Ground-state conditions on ⟨X⟩ for the transverse-field Ising ferromagnet on a bond-depleted simple cubic lattice, J = (−1, −1, −1), h = 1.5

Spins 1/2 with Pauli matrices X, Y, Z sit on an infinite simple cubic lattice with 1/6 of its bonds removed. Its 3D cell has four sites (A, B1, B2, C), and C(−1,0,0) is C shifted by (−1,0,0) cells. Each cell's ten bonds form three symmetry classes:
class 1, J₁ = −1: A–C, A–C(−1,0,0), A–C(0,−1,0), A–C(−1,−1,0) (making sheets)
class 2, J₂ = −1: B1–B2, B1–B2(1,0,0), B1–B2(0,1,0), B1–B2(1,1,0) (making sheets)
class 3, J₃ = −1: A–B1, A–B2(0,0,−1) (making three-site paths)
H = Σ J ZᵢZⱼ − h Σ Xᵢ counts each bond once, with h = 1.5. Bound x(B), the mean of ⟨X⟩ over the B sites, from both sides, for every periodic state that has the least energy per site, e.

Bounds and ranges are rounded outwards (lower ends down, upper ends up). Widths and percentages come from the printed numbers.

Let z₁, z₂, z₃ be the means of ⟨ZZ⟩ over each class and x(A), x(B), x(C) those of ⟨X⟩ over each letter's sites. Then e = −z₁ − z₂ − 0.5 z₃ − 0.375 x(A) − 0.75 x(B) − 0.375 x(C). A ground state is stationary, ⟨[H, O]⟩ = 0 for any local O. It is also stable, ⟨P†[H, P]⟩ ≥ 0, as no local operator P can lower its energy (Bratteli–Kishimoto–Robinson). Both conditions are linear in the state, so they survive averaging over symmetries.

Call B1 site 0 and its neighbours B2, B2(1,0,0), B2(0,1,0), B2(1,1,0), A sites 1 to 5. Then
  [H, Z₀]/2i = 1.5 Y₀
  [H, Y₀]/2i = −1.5 Z₀ + X₀Z₁ + X₀Z₂ + X₀Z₃ + X₀Z₄ + X₀Z₅
For P = aZ₀ + ibY₀, stability reads a²(1.5 x(B)) + 2ab(1.5) + b²(1.5 x(B) + 4z₂ + z₃) ≥ 0 for all real a and b. So x(B) > 0 and, since |⟨ZZ⟩| ≤ 1, the determinant gives 1.5 x(B)² + 5x(B) ≥ 1.5. That alone proves x(B) ≥ 0.276.
Stationarity of Y₀Z₁, with equivalent strings merged, is
  x(B) + 1.5 ⟨Y₀Y₁⟩ − 1.5 z₂ + 2⟨X₀Z₁Z₂⟩ + ⟨X₀Z₁Z₄⟩ + ⟨X₀Z₁Z₅⟩ = 0.

Any state bounds e from above. These repeat a unit along the given cell vectors, perhaps with commuting or disjoint gates on top, so that interval arithmetic can evaluate them on the infinite lattice.
optimized unit | repeated by | e ≤
four unentangled spins | (1,0,0) (0,1,0) (0,0,1) | −2.7289
four spins with 10 commuting gates exp(−iθSᶻSᶻ), one a bond, in local axes | (1,0,0) (0,1,0) (0,0,1) | −2.7301
one 16-site cluster | (1,0,1) (1,−1,−1) (0,2,0) | −2.7296
one 16-site cluster joined by four 4-site gates | (1,2,1) (1,−1,0) (0,1,−1) | −2.7300

The matrix ⟨P†Q⟩ over any list of operators is positive semidefinite in every state. A ground state averaged over symmetries keeps its energy, so entries can be equated under translations and 16 point operations, and many vanish or coincide by spin symmetries and time reversal. Optimizing over the remaining entries, or moments, is a semidefinite program, whose dual certificate is verified in interval arithmetic. Lists are centred on A, B1 and C, with 1 included, and reach is the sum of an operator's sites' distances from the centre, in bonds. This positivity uses X, Y, Z to reach 3 (177+180+153); H's own bond strings to reach 3 (26+26+24); other Pauli strings on bonds to reach 1 (48+40+32). Stability uses X, Y, Z to reach 1 (21+18+15); bond strings to reach 1 (54+45+36). The equations come from those short products O of two listed operators whose commutator needs no new moment. Each row minimizes and maximizes x(B), and also e where no trial energy is assumed.
row | constraints | moments | equations | x(B) | width, of the possible 2 | e | seconds for x(B)
1 | positivity, and e at most the unentangled state's | 1058 | 0 | 0.253 to 0.361 | 5.4% | ≥ −2.7325 | 5
2 | positivity, and e at most the best trial state's | 1058 | 0 | 0.263 to 0.351 | 4.4% | ≥ −2.7325 | 5
3 | positivity and stationarity, with no trial state | 1058 | 36 | −0.885 to 0.885 | 89% | −2.7324 to 2.7324 | 4
4 | row 3, and stability for P on one site | 1058 | 36 | 0.299 to 0.885 | 29% | −2.7324 to −1.5183 | 5
5 | row 3, and stability for sums of one-site operators | 1058 | 36 | 0.299 to 0.867 | 28% | −2.7324 to −1.6508 | 4
6 | row 5, with bond strings in those sums | 1242 | 69 | 0.302 to 0.854 | 28% | −2.7318 to −1.7599 | 7
7 | row 6 without stationarity | 1242 | 0 | 0.302 to 0.877 | 29% | −2.7320 to −1.7276 | 6
8 | row 6, and e at most the best trial state's | 1242 | 69 | 0.302 to 0.311 | 0.45% | ≥ −2.7318 | 8
9 | row 8 with longer lists | 3144 | 258 | 0.302 to 0.306 | 0.20% | ≥ −2.7308 | 64

Row 9 takes other Pauli strings on bonds to reach 3 (208+208+192) for positivity and X, Y, Z to reach 2 (69+69+63) for stability. The trial energy alone (row 2) leaves a window of 0.088, stability and stationarity alone (row 6) leave 0.552, and together (row 8) they leave 0.009. With no wavefunction at all, the conditions prove e ≤ −1.7599, which is weaker than even the unentangled state.

The rows' certificates aren't printed. Row 9 gives the best lower bound on e, and a trial state the best upper one. So −2.7308 ≤ e ≤ −2.7301. Quantum Monte Carlo on 1024 sites at temperature 1/10 gives an uncertified −2.7302 ± 0.0003.
The result is 0.302 ≤ x(B) ≤ 0.306, from row 9. The unentangled state has 0.299, which is ruled out, and the best trial state has 0.302. Row 8 also bounds other symmetry-averaged means:
mean | proved range
z₁ | 0.893 to 0.900
z₂ | 0.903 to 0.910
z₃ | 0.913 to 0.921
ZZ on A–B2 (2 steps apart) | 0.910 to 0.921
ZZ on A–A(1,0,0) (2 steps apart) | 0.923 to 0.932
ZZ on A–B1(1,0,0) (3 steps apart) | 0.911 to 0.921

At other fields, row 6 needs no trial state to give:
h | x(B) | e | width of e's range, relative to its lower end
0.5 | 0.100 to 0.737 | −2.5256 to −0.7628 | 70%
1 | 0.200 to 0.804 | −2.6026 to −1.2748 | 51%
2 | 0.405 to 0.891 | −2.9138 to −2.2354 | 23%
2.5 | 0.510 to 0.918 | −3.1500 to −2.7098 | 14%
3.5 | 0.726 to 0.950 | −3.7905 to −3.6660 | 3.3%